Choosing operators to bound an observable: 8 electrons in 6 orbitals of the molecule CCCC(C)=O

The molecule C₅H₁₀O (SMILES CCCC(C)=O, with its heavy atoms numbered from the left). Bond lengths in Å: C3–C4 1.51; C4–O 1.20. We keep 8 electrons in 6 localized RHF/6-31G orbitals, and freeze the other 40. Filled in the mean field: 1 = sp(O), 2 = σ(C3–C4), 3 = π(C4–O), 4 = p(O). Empty: 5 = π*(C4–O), 6 = σ*(C3–C4).

Let a_p and b_p remove an up and a down electron from orbital p, and E_pq = a_p†a_q + b_p†b_q. Then H = Σ h_pq E_pq + ½ Σ (pq|rs) (E_pq E_rs − δ_qr E_ps) is defined by these rounded integrals, with h_pq = h_qp and (pq|rs) = (qp|rs) = (rs|pq). Any others are set to zero. That can drop small repulsion integrals, apart from their mean field, which we add to h. With that and the rounding, this H is only a model of the active space. Energies are in millihartree.
h11 = −4656, h22 = −3301, h33 = −4024, h44 = −4306, h55 = −3359, h66 = −2367, h12 = 23, h14 = 18, h16 = 32, h23 = 1, h24 = 148, h26 = 351, h35 = 586, h46 = 231, h56 = 3
(11|11) = 878, (11|22) = 264, (11|33) = 588, (11|44) = 715, (11|55) = 478, (11|66) = 282, (22|22) = 703, (22|33) = 352, (22|44) = 303, (22|55) = 449, (22|66) = 637, (33|33) = 577, (33|44) = 580, (33|55) = 520, (33|66) = 359, (44|44) = 752, (44|55) = 484, (44|66) = 319, (55|55) = 562, (55|66) = 449, (66|66) = 627
(13|13) = 70, (14|14) = 107, (15|15) = 49, (16|16) = 7, (23|23) = 12, (24|24) = 4, (25|25) = 29, (26|26) = 154, (34|34) = 27, (35|35) = 157, (36|36) = 9, (45|45) = 13, (46|46) = 20, (56|56) = 26
(11|12) = 6, (11|16) = −17, (11|24) = −11, (11|26) = −45, (11|35) = −205, (11|46) = −82, (22|12) = −8, (22|14) = −9, (22|16) = 10, (22|24) = 7, (22|26) = −19, (22|35) = 95, (22|46) = 40, (33|16) = −6, (33|24) = −16, (33|26) = −74, (33|35) = −98, (33|46) = −39, (44|16) = −10, (44|24) = −17, (44|26) = −52, (44|35) = −162, (44|46) = −75, (55|12) = −5, (55|24) = −14, (55|26) = −107, (55|35) = 11, (55|46) = −13, (66|12) = −6, (66|14) = −5, (66|16) = 7, (66|24) = 6, (66|26) = −8, (66|35) = 84, (66|46) = 37
(12|26) = 4, (12|35) = −4, (13|15) = −56, (14|16) = −23, (15|23) = −4, (15|25) = −8, (15|56) = 5, (16|35) = 7, (23|25) = 18, (23|36) = −9, (23|56) = −16, (24|26) = 19, (25|36) = −14, (25|56) = −26, (26|35) = −33, (26|46) = 9, (34|45) = −17, (34|56) = 6, (35|46) = 41, (36|45) = 4, (36|56) = 13

E₀ is the lowest energy of this finite-basis H for 8 electrons with total spin 0. ⟨H⟩ is linear in the moments γ_pq = ⟨E_pq⟩ and Γ(pq|rs) = ⟨E_pq E_rs⟩ − δ_qr γ_ps, the spin-free one- and two-electron reduced density matrices (RDMs). As H is real, we can take the state to be real, with γ_pq = γ_qp and Γ(pq|rs) = Γ(rs|pq) = Γ(qp|sr). Minimizing ⟨H⟩ over all values of the moments that meet a chosen set of necessary conditions is a semidefinite program, and gives a lower bound (the variational 2-RDM method, or bootstrap).

Our operators are the excitations E_pq, the triplet excitations M_pq = √6 b_p†a_q, the singlet pairs S_pq = b_q a_p + b_p a_q, the triplet pairs T_pq = √6 a_q a_p, the hole pairs S† and T†, and c_p = √2 a_p and c†. The square roots only clear fractions. Averaging a state over all directions of its spin leaves γ and Γ unchanged, so we always do so, for trial states too. Then γ and Γ determine the averages of our operators' products. Normal ordering gives
⟨E_pq†E_rs⟩ = δ_pr γ_qs + Γ(qp|rs)
⟨M_pq†M_rs⟩ = 3δ_pr γ_qs − Γ(qp|rs) − 2Γ(qs|rp)
⟨S_pq†S_rs⟩ = Γ(pr|qs) + Γ(ps|qr)
⟨T_pq†T_rs⟩ = Γ(pr|qs) − Γ(ps|qr)
For holes, add 2δ_pq w_rs + 2δ_rs w_pq − δ_ps w_rq − δ_rq w_ps to each Γ(pq|rs), where w = δ − γ.

The N-representability conditions that we impose are:
- Sum rules, two for the number of electrons and one for the total spin: Σ γ_pp = 8, Σ_r Γ(pq|rr) = 7γ_pq and Σ_r Γ(pr|rq) = −2γ_pq.
- Box bounds: 0 ≤ γ_pp ≤ 2, 0 ≤ Γ(pp|qq) ≤ 4, and any other γ is within ±1 and Γ within ±2.
- ⟨A†A⟩ ≥ 0 for each single operator A above.
- The square O†O has ⟨O†O⟩ ≥ 0 for every real combination O of the operators in a chosen basis, so that their moment matrix ⟨A†B⟩ is positive semidefinite. It has a block for each type of operator, and the constant 1 counts as type E. Complete blocks give the P (S, T), Q (S†, T†) and G (E, M) conditions.

This H is small enough to diagonalize, so we do that first. To make a trial state, we take the main kets of the exact lowest state, and optimize and round their amplitudes. This trial state, which we don't normalize, gives an upper bound. In its kets, pq creates the singlet pair a_p†b_q† + a_q†b_p†, and pp creates a_p†b_p†.
ψ = 200|11 22 33 44⟩ − 34|11 22 44 55⟩ − 16|11 33 44 66⟩ + 7|11 22 35 44⟩ − 5|11 22 35 46⟩ − 4|22 33 44 55⟩ − 3|11 23 44 56⟩ − 3|11 33 44 55⟩ + 3|11 44 55 66⟩ + 2|11 22 33 46⟩ − 2|11 22 33 66⟩ + 2|11 22 46 55⟩ + 2|11 24 33 66⟩ + |11 26 35 44⟩ − |12 33 44 55⟩ − |16 22 35 44⟩
Its energy is U ≈ −18942.316, and its correlation energy, counted from its first ket, is 46. The orbitals hold 2.00, 1.99, 1.94, 2.00, 0.06 and 0.02 electrons, each rounded separately. By the gap we mean U minus the lower bound, and by a gain or loss a rise or fall of the lower bound. We also solve with complete blocks beforehand, and use that bound and E₀ to judge our progress and decide when to stop.

We want to bound X = 0.5Γ(66|66) in the lowest state with this number and spin. It is the probability that orbital 6 holds two electrons, and is 0.0066 in ψ. That lowest state has ⟨H⟩ ≤ U, so we add that to the conditions, and find the least and the greatest X that they allow. We start from the 98 operators that come nearest to annihilating ψ, add 6 by a greedy search for the energy's bound, and drop 38 that add little to it. That gives this basis:
Block E: E16, E24, E26, E34, E35, E36, E46, E53, E55, E56, E66
Block M: M12, M16, M22, M24, M25, M33, M36, M41, M42, M44, M46, M55, M56, M66
Block S: S25, S26, S35, S36, S45, S46, S55, S56, S66
Block S†: all but S36†
Block T†: all but T14†, T36† and T56†

We first find the interval that complete blocks allow, so that we can stop if ours gets nearly as narrow. At each step we look for single operators or groups of up to three that would rule out the solution at either end, and shortlist them by cheap estimates that use ψ. We try each candidate by solving for both ends again, and keep the one that narrows the interval most per operator. Those that we show or work through are picked afterwards: the winner, the best for each end and for the energy, and a sample that favours the better ones. We give each with the lowest eigenvalue that its block would have at each end's solution, and with what it would gain for the energy's own lower bound. The ends are rounded outwards, and their rises and falls follow from the rounded ends. Choices are made before rounding, and ties or very near ties are broken arbitrarily. Gains, losses and computed bounds follow from the rounded gaps, so a very small gain or loss shows as zero. Moments, matrix entries, weights and other diagnostics are each rounded from unrounded values, so they can disagree in the last digits, or show as zero when small. Numbers are computed in floating point unless they are called proved. Proved bounds are also rounded outwards, and the proof rounds U up. By the minimizer we mean the optimal moments, taken near their analytic centre if they aren't unique.

Step 1. Now 0.0000 ≤ X ≤ 0.0471, and the gap is 18.90. We try 31 candidates, and show 7.
The solution with the greatest X has Γ(56|56) = −0.067 (0.00 in ψ; coefficient 26 in ⟨H⟩, counting every term with this moment), Γ(26|26) = −0.34 (−0.16 in ψ; coefficient 154 in ⟨H⟩), Γ(22|22) = 1.93, Γ(25|25) = −0.05, Γ(55|55) = 0.054 and Γ(66|66) = 0.094. For O = S66 + 0.9 S55 + 0.2 S22,
⟨O†O⟩ = 2Γ(66|66) + 1.62Γ(55|55) + 0.08Γ(22|22) + 3.6Γ(56|56) + 0.8Γ(26|26) + 0.72Γ(25|25) = 0.188 + 0.087 + 0.154 − 0.241 − 0.272 − 0.036 = −0.120, against 0.14 in ψ.
add | eigenvalue at the least X | at the greatest | rise of the least X | fall of the greatest | gain for the energy
E15 | −0.051 | −0.0084 | 0.0000 | 0.0000 | 0.04
E22, E62, E64 | −0.068 | −0.10 | 0.0000 | 0.0137 | 7.15
E32 | −0.021 | −0.093 | 0.0000 | 0.0016 | 0.15
E44, E62, E64 | −0.074 | −0.12 | 0.0000 | 0.0149 | 7.35
E62 | −0.035 | −0.049 | 0.0000 | 0.0040 | 1.49
S22 | −0.10 | −0.091 | 0.0001 | 0.0046 | 4.62
S36† | −0.033 | −0.15 | 0.0000 | 0.0046 | 0.35
We keep E44, E62 and E64.

Step 2. Now 0.0000 ≤ X ≤ 0.0322, and the gap is 11.55. We try 30 candidates, and show 7.
The solution with the greatest X has Γ(25|36) = 0.24 (0.02 in ψ; coefficient −28 in ⟨H⟩) and Γ(56|65) = −0.05 (0.00 in ψ; coefficient 26 in ⟨H⟩). For A = S56, B = S36 and C = S23,
⟨A†A⟩ = Γ(55|66) + Γ(56|65) = 0.044
⟨A†B⟩ = Γ(35|66) + Γ(36|65) = −0.028, ⟨B†B⟩ = Γ(33|66) + Γ(36|63) = 0.023
⟨A†C⟩ = Γ(25|36) + Γ(26|35) = 0.30, ⟨B†C⟩ = Γ(23|36) + Γ(26|33) = 0.04, ⟨C†C⟩ = Γ(22|33) + Γ(23|32) = 1.92
So O = A + 0.7B − 0.2C has ⟨O†O⟩ = −0.038, against 0.060 in ψ.
add | at the least | at the greatest | rise | fall | energy
E22 | −0.025 | −0.020 | 0.0000 | 0.0039 | 2.05
E42 | −0.0034 | −0.014 | 0.0000 | 0.0003 | 0.15
M26, M62 | −0.027 | −0.049 | 0.0000 | 0.0024 | 0.48
M35, M53, M64 | −0.056 | −0.042 | 0.0000 | 0.0021 | 0.40
S22 | −0.067 | −0.069 | 0.0006 | 0.0018 | 3.00
S23 | −0.000002 | −0.026 | 0.0000 | 0.0019 | 0.05
S36† | −0.024 | −0.045 | 0.0000 | 0.0007 | 0.66
We keep E22, which counts the electrons in σ(C3–C4).

Step 3. Now 0.0000 ≤ X ≤ 0.0283, and the gap is 9.50. We try 28 candidates, and show 8.
The solution with the greatest X has Γ(56|56) = −0.053 (0.00 in ψ; coefficient 26 in ⟨H⟩), Γ(56|65) = −0.048 (0.00 in ψ; coefficient 26 in ⟨H⟩), γ55 = 0.08 and γ66 = 0.059. For O = E56 + 0.9 E65,
⟨O†O⟩ = [γ66 + Γ(56|65)] + 0.81[γ55 + Γ(56|65)] + 1.8Γ(56|56) = 0.011 + 0.026 − 0.095 = −0.058, against 0.072 in ψ.
add | at the least | at the greatest | rise | fall | energy
E65 | 0.0003 | −0.039 | 0.0000 | 0.0008 | 0.13
M13, M31, M34 | −0.033 | −0.0040 | 0.0000 | 0.0000 | 0.13
M13, M31, M54 | −0.033 | −0.0039 | 0.0000 | 0.0000 | 0.00
M15 | −0.16 | −0.055 | 0.0000 | 0.0001 | 0.09
M35, M62 | −0.011 | −0.024 | 0.0000 | 0.0002 | 0.14
S22 | −0.054 | −0.069 | 0.0007 | 0.0019 | 1.61
S22, S33 | −0.059 | −0.12 | 0.0008 | 0.0028 | 1.91
S44 | −0.0033 | −0.00080 | 0.0000 | 0.0000 | 0.04
We keep S22, which takes a singlet pair from σ(C3–C4).

Step 4. Now 0.0007 ≤ X ≤ 0.0264, and the gap is 7.89. We try 26 candidates, and show 8.
The solution with the least X has γ66 = 0.008 (0.017 in ψ). For A = M36 and B = M52,
⟨A†A⟩ = 3γ66 − 2Γ(33|66) − Γ(36|63) = 0.0014
⟨A†B⟩ = −Γ(25|36) − 2Γ(26|35) = −0.21, ⟨B†B⟩ = 3γ22 − 2Γ(22|55) − Γ(25|52) = 5.78
So O = A + 0.04B has ⟨O†O⟩ = −0.0062, against 0.0078 in ψ.
add | at the least | at the greatest | rise | fall | energy
E14 | −0.0011 | −0.0051 | 0.0001 | 0.0001 | 0.07
E32 | −0.0088 | −0.0086 | 0.0001 | 0.0001 | 0.15
E61 | −0.0012 | −0.0015 | 0.0001 | 0.0003 | 0.24
M35, M62 | −0.0084 | −0.022 | 0.0001 | 0.0002 | 0.15
M52 | −0.0083 | −0.000089 | 0.0001 | 0.0000 | 0.02
S24 | −0.0052 | −0.0020 | 0.0003 | 0.0001 | 0.28
S33 | −0.011 | −0.040 | 0.0001 | 0.0009 | 0.30
T56† | −0.0081 | −0.012 | 0.0002 | 0.0011 | 0.83
We keep T56†, which puts a triplet pair into π*(C4–O) and σ*(C3–C4).

Step 5. Now 0.0009 ≤ X ≤ 0.0253, and the gap is 7.06. We try 25 candidates, and show 8.
The solution with the greatest X has Γ(25|56) = 0.028 (0.001 in ψ; coefficient −52 in ⟨H⟩), Γ(26|26) = −0.286 (−0.16 in ψ; coefficient 154 in ⟨H⟩), γ22 = 1.95, γ55 = 0.072, γ66 = 0.052, Γ(22|66) = 0.011, Γ(26|55) = 0.000, Γ(26|62) = −0.005 and Γ(55|55) = 0.063. For O = M26 + 0.9 M55 − 0.1 M62,
⟨O†O⟩ = [3γ66 − 2Γ(22|66) − Γ(26|62)] + 0.81[3γ55 − 3Γ(55|55)] + 0.01[3γ22 − 2Γ(22|66) − Γ(26|62)] − 1.62[2Γ(25|56) + Γ(26|55)] + 0.6Γ(26|26) = 0.139 + 0.022 + 0.058 − 0.091 − 0.172 = −0.044, against 0.014 in ψ.
add | at the least | at the greatest | rise | fall | energy
E14 | −0.0017 | −0.0041 | 0.0000 | 0.0001 | 0.02
E61 | −0.00065 | −0.00070 | 0.0000 | 0.0001 | 0.10
M26, M62 | −0.017 | −0.042 | 0.0001 | 0.0012 | 0.60
M62 | −0.0028 | −0.0012 | 0.0000 | 0.0000 | 0.08
S16, S33 | −0.031 | −0.046 | 0.0001 | 0.0010 | 0.39
S24 | −0.0041 | −0.0018 | 0.0003 | 0.0001 | 0.17
S33 | −0.012 | −0.040 | 0.0001 | 0.0009 | 0.34
T36† | −0.012 | −0.030 | 0.0002 | 0.0007 | 0.68
We keep S33, which takes a singlet pair from π(C4–O).

Step 6. Now 0.0010 ≤ X ≤ 0.0244, and the gap is 6.72. We try 25 candidates, and show 9.
The solution with the greatest X has γ55 = 0.073 (0.064 in ψ) and γ66 = 0.050 (0.017 in ψ). For A = T45†, B = T25† and C = T36†,
⟨A†A⟩ = 6 − 3γ44 − 3γ55 + Γ(44|55) − Γ(45|54) = 0.003
⟨A†B⟩ = −3γ24 + Γ(24|55) − Γ(25|54) = 0.006, ⟨B†B⟩ = 6 − 3γ22 − 3γ55 + Γ(22|55) − Γ(25|52) = 0.02
⟨A†C⟩ = Γ(34|65) − Γ(35|64) = −0.044, ⟨B†C⟩ = Γ(23|56) − Γ(26|53) = 0.041, ⟨C†C⟩ = 6 − 3γ33 − 3γ66 + Γ(33|66) − Γ(36|63) = 0.09
So O = A − 0.6B + 0.6C has ⟨O†O⟩ = −0.047, against 0.030 in ψ.
add | at the least | at the greatest | rise | fall | energy
1 | −0.0012 | −0.00079 | 0.0001 | 0.0002 | 0.20
E11 | −0.0020 | −0.0028 | 0.0000 | 0.0001 | 0.10
E61 | −0.00061 | −0.00064 | 0.0000 | 0.0001 | 0.09
M26, M35, M62 | −0.020 | −0.060 | 0.0001 | 0.0014 | 0.66
M52 | −0.0059 | −0.00010 | 0.0000 | 0.0000 | 0.00
M53 | −0.0029 | −0.0031 | 0.0000 | 0.0001 | 0.07
S24 | −0.0041 | −0.00045 | 0.0002 | 0.0000 | 0.18
S44 | −0.0023 | −0.0010 | 0.0001 | 0.0000 | 0.10
T36† | −0.012 | −0.029 | 0.0001 | 0.0008 | 0.74
We keep T36†, which puts a triplet pair into π(C4–O) and σ*(C3–C4).

Step 7. Now 0.0011 ≤ X ≤ 0.0236, and the gap is 5.98. We try 22 candidates, and show 7.
The solution with the greatest X has Γ(16|61) = −0.047 (−0.017 in ψ; coefficient 7 in ⟨H⟩) and Γ(14|61) = −0.022 (−0.012 in ψ; coefficient −46 in ⟨H⟩). For A = E16 and B = E14,
⟨A†A⟩ = γ66 + Γ(16|61) = 0.0009
⟨A†B⟩ = γ46 + Γ(14|61) = −0.0036, ⟨B†B⟩ = γ44 + Γ(14|41) = 0.0019
So O = A + 0.9B has ⟨O†O⟩ = −0.0040, against 0.00093 in ψ.
add | at the least | at the greatest | rise | fall | energy
E14 | −0.0021 | −0.0038 | 0.0001 | 0.0001 | 0.05
E33 | −0.0043 | −0.0021 | 0.0002 | 0.0002 | 0.05
M26 | −0.036 | −0.028 | 0.0001 | 0.0006 | 0.40
M26, M35, M53 | −0.040 | −0.062 | 0.0002 | 0.0016 | 0.72
M35 | −0.0078 | −0.012 | 0.0001 | 0.0003 | 0.20
S23 | −0.0059 | −0.016 | 0.0001 | 0.0010 | 0.33
S36† | −0.011 | −0.020 | 0.0003 | 0.0003 | 0.56
We keep S23, which takes a singlet pair from σ(C3–C4) and π(C4–O).

Step 8. Now 0.0012 ≤ X ≤ 0.0226, and the gap is 5.65. We try 21 candidates, and show 8.
The solution with the least X has Γ(66|66) = 0.00250 (0.013 in ψ), Γ(22|22) = 1.99, Γ(24|24) = 0.00, Γ(26|26) = −0.070, Γ(44|44) = 1.99 and Γ(46|46) = −0.040. For O = S66 + 0.04 S22 + 0.02 S44,
⟨O†O⟩ = 2Γ(66|66) + 0.0032Γ(22|22) + 0.0008Γ(44|44) + 0.16Γ(26|26) + 0.08Γ(46|46) + 0.0032Γ(24|24) = 0.00500 + 0.00637 + 0.00159 − 0.01120 − 0.00320 + 0.00000 = −0.00144, against 0.0076 in ψ.
add | at the least | at the greatest | rise | fall | energy
M14 | −0.0011 | −0.0030 | 0.0000 | 0.0001 | 0.03
M26 | −0.018 | −0.0058 | 0.0000 | 0.0002 | 0.16
M26, M35, M53 | −0.020 | −0.043 | 0.0001 | 0.0011 | 0.52
M26, M35, M62 | −0.022 | −0.040 | 0.0002 | 0.0014 | 0.69
M35, M53 | −0.013 | −0.026 | 0.0001 | 0.0005 | 0.30
S24 | −0.0036 | −0.0015 | 0.0002 | 0.0001 | 0.12
S44 | −0.0017 | −0.00068 | 0.0001 | 0.0000 | 0.10
S36† | −0.0078 | −0.018 | 0.0002 | 0.0003 | 0.30
We keep M26, M35 and M62.

Step 9. Now 0.0014 ≤ X ≤ 0.0212, and the gap is 4.96. We try 18 candidates, and show 10.
The solution with the least X has γ66 = 0.009 (0.017 in ψ) and Γ(55|66) = 0.013 (0.005 in ψ). For A = M56, B = M36 and C = M52,
⟨A†A⟩ = 3γ66 − 2Γ(55|66) − Γ(56|65) = 0.00259
⟨A†B⟩ = −2Γ(35|66) − Γ(36|65) = 0.00330, ⟨B†B⟩ = 3γ66 − 2Γ(33|66) − Γ(36|63) = 0.0099
⟨A†C⟩ = 3γ26 − Γ(25|56) − 2Γ(26|55) = 0.009, ⟨B†C⟩ = −Γ(25|36) − 2Γ(26|35) = −0.187, ⟨C†C⟩ = 3γ22 − 2Γ(22|55) − Γ(25|52) = 5.80
So O = A − 0.8B − 0.03C has ⟨O†O⟩ = −0.00065, against 0.043 in ψ.
add | at the least | at the greatest | rise | fall | energy
E14 | −0.0012 | −0.0030 | 0.0000 | 0.0001 | 0.04
E52 | −0.0013 | −0.0033 | 0.0000 | 0.0000 | 0.00
E61 | −0.00027 | −0.00060 | 0.0001 | 0.0001 | 0.05
M43 | −0.0033 | −0.00046 | 0.0000 | 0.0000 | 0.00
M52 | −0.0033 | −0.00043 | 0.0001 | 0.0000 | 0.00
M53 | −0.0081 | −0.12 | 0.0001 | 0.0025 | 0.97
S16 | −0.012 | −0.0081 | 0.0000 | 0.0000 | 0.03
S24 | −0.0022 | −0.0027 | 0.0002 | 0.0000 | 0.06
S44 | −0.0017 | −0.00059 | 0.0001 | 0.0000 | 0.06
S36† | −0.0037 | −0.013 | 0.0001 | 0.0003 | 0.09
We keep M53, which moves an electron from π(C4–O) to π*(C4–O) and flips its spin.

Step 10. Now 0.0015 ≤ X ≤ 0.0187, and the gap is 3.99. We try 22 candidates, and show 10.
The solution with the greatest X has Γ(23|56) = 0.045 (0.016 in ψ; coefficient −32 in ⟨H⟩) and Γ(56|65) = −0.018 (−0.001 in ψ; coefficient 26 in ⟨H⟩). For A = E56, B = E23, C = E32 and D = E65,
⟨A†A⟩ = γ66 + Γ(56|65) = 0.021
⟨A†B⟩ = Γ(23|65) = 0.000, ⟨B†B⟩ = γ33 + Γ(23|32) = 0.024
⟨A†C⟩ = Γ(23|56) = 0.045, ⟨B†C⟩ = Γ(23|23) = 0.016, ⟨C†C⟩ = γ22 + Γ(23|32) = 0.06
⟨A†D⟩ = Γ(56|56) = 0.015, ⟨B†D⟩ = Γ(23|56) = 0.045, ⟨C†D⟩ = Γ(23|65) = 0.000, ⟨D†D⟩ = γ55 + Γ(56|65) = 0.05
So O = A + 0.9B − 0.7C − 0.7D has ⟨O†O⟩ = −0.067, against 0.041 in ψ.
add | at the least | at the greatest | rise | fall | energy
1 | −0.00081 | −0.00034 | 0.0002 | 0.0001 | 0.36
E11 | −0.0011 | −0.0023 | 0.0000 | 0.0002 | 0.19
E15, E23, E65 | −0.0095 | −0.014 | 0.0000 | 0.0004 | 0.11
E15, E32, E65 | −0.013 | −0.021 | 0.0000 | 0.0005 | 0.15
E23, E32, E65 | −0.0052 | −0.026 | 0.0000 | 0.0008 | 0.27
E33 | −0.0041 | −0.0016 | 0.0002 | 0.0001 | 0.32
E42 | −0.00038 | −0.0014 | 0.0000 | 0.0000 | 0.00
M64 | −0.0037 | −0.0062 | 0.0001 | 0.0007 | 0.30
S34 | −0.00074 | −0.0010 | 0.0000 | 0.0000 | 0.00
T14† | −0.0054 | −0.012 | 0.0001 | 0.0004 | 0.24
We keep M64, which moves an electron from p(O) to σ*(C3–C4) and flips its spin.

Step 11. Now 0.0016 ≤ X ≤ 0.0180, and the gap is 3.69. We try 22 candidates, and show 8.
The solution with the greatest X has Γ(16|61) = −0.036 (−0.017 in ψ; coefficient 7 in ⟨H⟩) and Γ(14|61) = −0.017 (−0.012 in ψ; coefficient −46 in ⟨H⟩). For A = E16 and B = E14,
⟨A†A⟩ = γ66 + Γ(16|61) = 0.0009
⟨A†B⟩ = γ46 + Γ(14|61) = −0.0036, ⟨B†B⟩ = γ44 + Γ(14|41) = 0.0023
So O = A + 0.8B has ⟨O†O⟩ = −0.0034, against 0.00077 in ψ.
add | at the least | at the greatest | rise | fall | energy
1 | −0.00072 | −0.00036 | 0.0002 | 0.0001 | 0.31
E14 | −0.0011 | −0.0029 | 0.0000 | 0.0001 | 0.05
E23, E65 | −0.0011 | −0.012 | 0.0000 | 0.0003 | 0.08
E32 | −0.0034 | −0.012 | 0.0000 | 0.0002 | 0.10
M21 | −0.00069 | −0.00072 | 0.0000 | 0.0000 | 0.02
S16 | −0.016 | −0.010 | 0.0000 | 0.0001 | 0.06
S24 | −0.0015 | −0.0012 | 0.0001 | 0.0000 | 0.03
T14† | −0.0053 | −0.013 | 0.0001 | 0.0004 | 0.18
We keep T14†, which puts a triplet pair into sp(O) and p(O).

Step 12. Now 0.0017 ≤ X ≤ 0.0176, and the gap is 3.51. We try 22 candidates, and show 6.
The solution with the greatest X has Γ(23|56) = 0.042 (0.016 in ψ; coefficient −32 in ⟨H⟩), γ22 = 1.97, γ33 = 1.934, γ55 = 0.069, Γ(23|23) = 0.018, Γ(23|32) = −1.911, Γ(23|65) = 0.000 and Γ(56|65) = −0.015. For O = E23 − 0.7 E65 − 0.3 E32,
⟨O†O⟩ = [γ33 + Γ(23|32)] + 0.49[γ55 + Γ(56|65)] + 0.09[γ22 + Γ(23|32)] − 1.4Γ(23|56) − 0.6Γ(23|23) + 0.42Γ(23|65) = 0.0230 + 0.0265 + 0.0053 − 0.0588 − 0.0108 + 0.0000 = −0.0148, against 0.026 in ψ.
add | at the least | at the greatest | rise | fall | energy
1 | −0.00065 | −0.00027 | 0.0002 | 0.0001 | 0.30
E15, E32, E65 | −0.010 | −0.015 | 0.0000 | 0.0003 | 0.09
E23, E32, E65 | −0.0058 | −0.023 | 0.0001 | 0.0007 | 0.26
M43 | −0.0026 | −0.00073 | 0.0000 | 0.0000 | 0.00
M45 | −0.0015 | −0.0042 | 0.0000 | 0.0000 | 0.00
M52 | −0.0041 | −0.000056 | 0.0000 | 0.0000 | 0.00
We keep the constant.

Step 13. Now 0.0019 ≤ X ≤ 0.0175, and the gap is 3.21. We try 25 candidates, and show 7.
The solution with the greatest X has Γ(23|56) = 0.042 (0.016 in ψ; coefficient −32 in ⟨H⟩), γ22 = 1.97, γ33 = 1.935, γ55 = 0.068, Γ(23|23) = 0.020, Γ(23|32) = −1.913, Γ(23|65) = 0.000 and Γ(56|65) = −0.015. For O = E23 − 0.7 E65 − 0.3 E32,
⟨O†O⟩ = [γ33 + Γ(23|32)] + 0.49[γ55 + Γ(56|65)] + 0.09[γ22 + Γ(23|32)] − 1.4Γ(23|56) − 0.6Γ(23|23) + 0.42Γ(23|65) = 0.0220 + 0.0260 + 0.0051 − 0.0588 − 0.0120 + 0.0000 = −0.0177, against 0.026 in ψ.
add | at the least | at the greatest | rise | fall | energy
E14 | −0.00035 | −0.00062 | 0.0000 | 0.0000 | 0.01
E15, E32 | −0.0091 | −0.012 | 0.0001 | 0.0002 | 0.12
E23, E32, E65 | −0.0085 | −0.026 | 0.0002 | 0.0008 | 0.37
E23, E65 | −0.0029 | −0.013 | 0.0000 | 0.0003 | 0.12
E32 | −0.0059 | −0.0088 | 0.0001 | 0.0002 | 0.09
M23, M32, M34 | −0.0077 | −0.0027 | 0.0000 | 0.0000 | 0.00
S24 | −0.00047 | −0.0011 | 0.0000 | 0.0000 | 0.01
We keep E23, E32 and E65.

We have added 19 operators. We stop here to keep the program small. A greedy search for the energy's bound, in which we allow larger groups, would have added E11, E22, E23, E32, E33, E62, E64, E65, M26, M35, M53, M62, M64, S22, S23, S33, T14†, T36† and T56† instead.
basis | least X | greatest X | energy's gap
chosen for X | 0.0021 | 0.0167 | 2.842
chosen for the energy | 0.0020 | 0.0168 | 2.848
complete | 0.0028 | 0.0153 | 2.193

For a proof, we bound H + fX from below with our basis, where 1/|f| is about the multiplier of the energy condition at each end. The certificates, rounded to rational numbers and verified in exact arithmetic, prove that in every state with this number and spin:
⟨H⟩ + 1600X ≥ −18938.95, so ⟨H⟩ ≤ −18942.31 gives X ≥ 0.0021.
⟨H⟩ − 540X ≥ −18951.29, so ⟨H⟩ ≤ −18942.31 gives X ≤ 0.0167.
So we have proved 0.0021 ≤ X ≤ 0.0167 in the lowest state of this H with this number and spin. The exact state from our earlier diagonalization has X ≈ 0.0067.